Delsarte–Yudin bounds for 60 particles on the sphere S⁴ with the Coulomb repulsion 1/r

N = 60 classical particles lie on the unit sphere in ℝ⁵, and r is the chord between two. The energy E sums 1/r over all 1770 pairs, and E₀ is its minimum.

Bounds are rounded outwards (lower ones down, upper ones up). Gaps come from the printed bounds, and shares of the gap are rounded so that they add up.

With t = x·y = 1 − r²/2, a pair has f(t) = 1/(2 − 2t)^(1/2). The zonal polynomials of S⁴ are P₁ = t, P₂ = (5t² − 1)/4, P₃ = (7t³ − 3t)/4, P₄ = (21t⁴ − 14t² + 1)/8, P₅ = (33t⁵ − 30t³ + 5t)/8, P₆ = (429t⁶ − 495t⁴ + 135t² − 5)/64, … By the addition theorem, each structure factor S_k = 1 + (1/30) Σ_pairs P_k(t) is a sum of squares. For h = Σ c_k P_k,
E = 1800 c₀ − 30 h(1) + Σ_pairs (f − h) + 30 Σ_(k≥1) c_k S_k,
so E₀ ≥ 1800 c₀ − 30 h(1) if h ≤ f and c₁, c₂, … ≥ 0.

Where should h touch f? The uniform moments are ⟨t^j⟩ = 0, 1/5, 0, 3/35, 0, 1/21, 0, … If S₁ to S_m vanished, a particle's 59 partners would have Σ t^j = 60⟨t^j⟩ − 1 = −1, 11, −1, 29/7, −1, 13/7, −1, … up to j = m. Rule m, the Gauss or Radau quadrature for these sums, puts w partners at each root t of a polynomial. As f's derivatives are nonnegative, its Hermite interpolant there is an h ≤ f. Each has c_k ≥ 0, and proves E₀ ≥ 30 Σ w f. The last column is the rule's own 1 + Σ w P_(m+1)(t), which no real configuration can make negative. All entries are calculated from the unrounded t and w.
m | polynomial | t (w) | f(t) | lower bound | S_(m+1)
1 | 59t + 1 | −0.017 (59) | 0.7012 | 1241 | −14
2 | (t + 1)(29t − 5) | −1 (9.53), 5/29 (49.47) | 0.5000, 0.7773 | 1296.5 | −14
3 | 27t² + 2t − 5 | −0.469 (28.13), 0.395 (30.87) | 0.5834, 0.9090 | 1334.1 | −5.3
4 | (t + 1)(35t² − 6t − 5) | −1 (2.67), −0.302 (32.25), 0.473 (24.09) | 0.5000, 0.6197, 0.9743 | 1343.56 | −4.8
5 | 28t³ + 7t² − 10t − 1 | −0.692 (11.46), −0.096 (29.4), 0.538 (18.14) | 0.5437, 0.6754, 1.040 | 1348.54 | −1.1
6 | (t + 1)(63t³ + 7t² − 21t − 1) | −1 (0.67), −0.613 (13.68), −0.047 (27.61), 0.549 (17.04) | 0.5000, 0.5568, 0.6910, 1.053 | 1349.116 | 1.6
At m = 7, 21t⁴ + 42t³ − 14t − 1 has a root outside (−1, 1). Rule 6 has S₈ = 5.0, S₉ = −1.0, S₁₀ = −0.39, S₁₁ = 0.89, S₁₂ = 1.9.

For an explicit h of degree 5, round the nodes to −0.7, −0.7, −0.1, −0.1, 0.5, 0.5 (doubled where h is tangent). Calculated unrounded and shown to 5 decimals, f's divided differences are
order 0: 0.54233, 0.54233, 0.6742, 0.6742, 1, 1
order 1: 0.15951, 0.21979, 0.30645, 0.543, 1
order 2: 0.10047, 0.14444, 0.39424, 0.76167
order 3: 0.07329, 0.20817, 0.61237
order 4: 0.1124, 0.33684
order 5: 0.18703
h = 0.54233 + 0.15951(t + 0.7) + 0.10047(t + 0.7)² + 0.07329(t + 0.7)²(t + 0.1) + 0.1124(t + 0.7)²(t + 0.1)² + 0.18703(t + 0.7)²(t + 0.1)²(t − 0.5)
= 0.7069 + 0.34937t + 0.24608t² + 0.24939t³ + 0.31813t⁴ + 0.18703t⁵
= 0.78338 + 0.50078 P₁ + 0.36653 P₂ + 0.23967 P₃ + 0.12119 P₄ + 0.04534 P₅.
Here f − h = (t + 0.7)²(t + 0.1)²(t − 0.5)² f⁽⁶⁾(ξ)/720 ≥ 0, h(1) = 2.05689 and E₀ ≥ 1348.3.

Rule 6 violates S₉ ≥ 0. Linear programs go further, with h ≤ f proved in interval arithmetic.
degree | k > 6 held at S_k ≈ 0 | nearest shells t (w) with w ≥ 0.01, uncertified | lower bound | next S_k ≤ −0.002 (k ≤ 22) | seconds
9 | 9 | −0.591 (13.61), −0.041 (27.2), 0.55 (16.95) | 1349.148 | S₁₀ = −1.4 | 0.06
10 | 9, 10 | −0.408 (8.62), −0.016 (24.77), 0.552 (16.68) | 1349.216 | S₁₁ = −0.26 | 0.07
11 | 9, 10, 11 | −0.359 (8.35), −0.009 (23.9), 0.552 (16.63) | 1349.226 | – | 0.07

The best of 1000 numerical descents has, numerically, 12 kinds of site, with t from −0.991 to 0.653. Its verified energy gives 1349.226 ≤ E₀ ≤ 1349.842. Random positions average 1416.00, so the correlation energy (the amount that the upper bound saves) is 66.16. Relative to the correlation energy, the gap is 165% at degree 1, 81% at 2, 24% at 3, 9.5% at 4, 2.0% at 5, 1.1% at 6, 1.0% at 9, 0.95% at 10 and 0.93% at 11.

Of the remaining gap of 0.616, Σ (f − h) supplies 53.7% (all shares are uncertified, and from unrounded values). Here the trial's pairs are assigned to the relaxed optimum's nearest shell in t:
r | partners, relaxed | partners, trial | share of gap
0.946 | 16.6 | 16.93 | 46.5%
1.421 | 23.9 | 21.6 | 6.0%
1.649 | 8.35 | 12 | 0.6%
1.829 | 9.57 | 7.8 | 0.4%
1.990 | 0.55 | 0.67 | 0.2%
The S_k supply 46.3%. Forbidding P_k at degree 11 adds the last column to the relative gap. A 0 means zero within the solvers' tolerance.
k | c_k | relaxed S_k | trial S_k | share of gap | loss
1 | 0.511 | 0 | 2.2×10⁻⁸ | under 0.1% | 526%
2 | 0.391 | 0 | 0.00049 | 0.9% | 141%
3 | 0.272 | 0 | 0.0011 | 1.5% | 64%
4 | 0.159 | 0 | 0.0065 | 5.0% | 21%
5 | 0.0714 | 0 | 0.012 | 4.1% | 7.1%
6 | 0.0192 | 0 | 0.17 | 16.1% | 0.52%
7 | 0 | 2.1 | 2.5 | 0% | 0
8 | 0 | 3.7 | 2.3 | 0% | 0
9 | 0.00361 | 0 | 0.46 | 8.1% | 0.098%
10 | 0.00381 | 0 | 0.39 | 7.3% | 0.12%
11 | 0.00145 | 0 | 0.46 | 3.3% | 0.015%

No slack term can exceed the gap, so a ground state has every r ≥ 0.4 (by interval bounds on the last f − h; the trial's least is 0.833) and S₁ ≤ 0.616/(30c₁) ≤ 0.041, or |Σx| ≤ 1.6.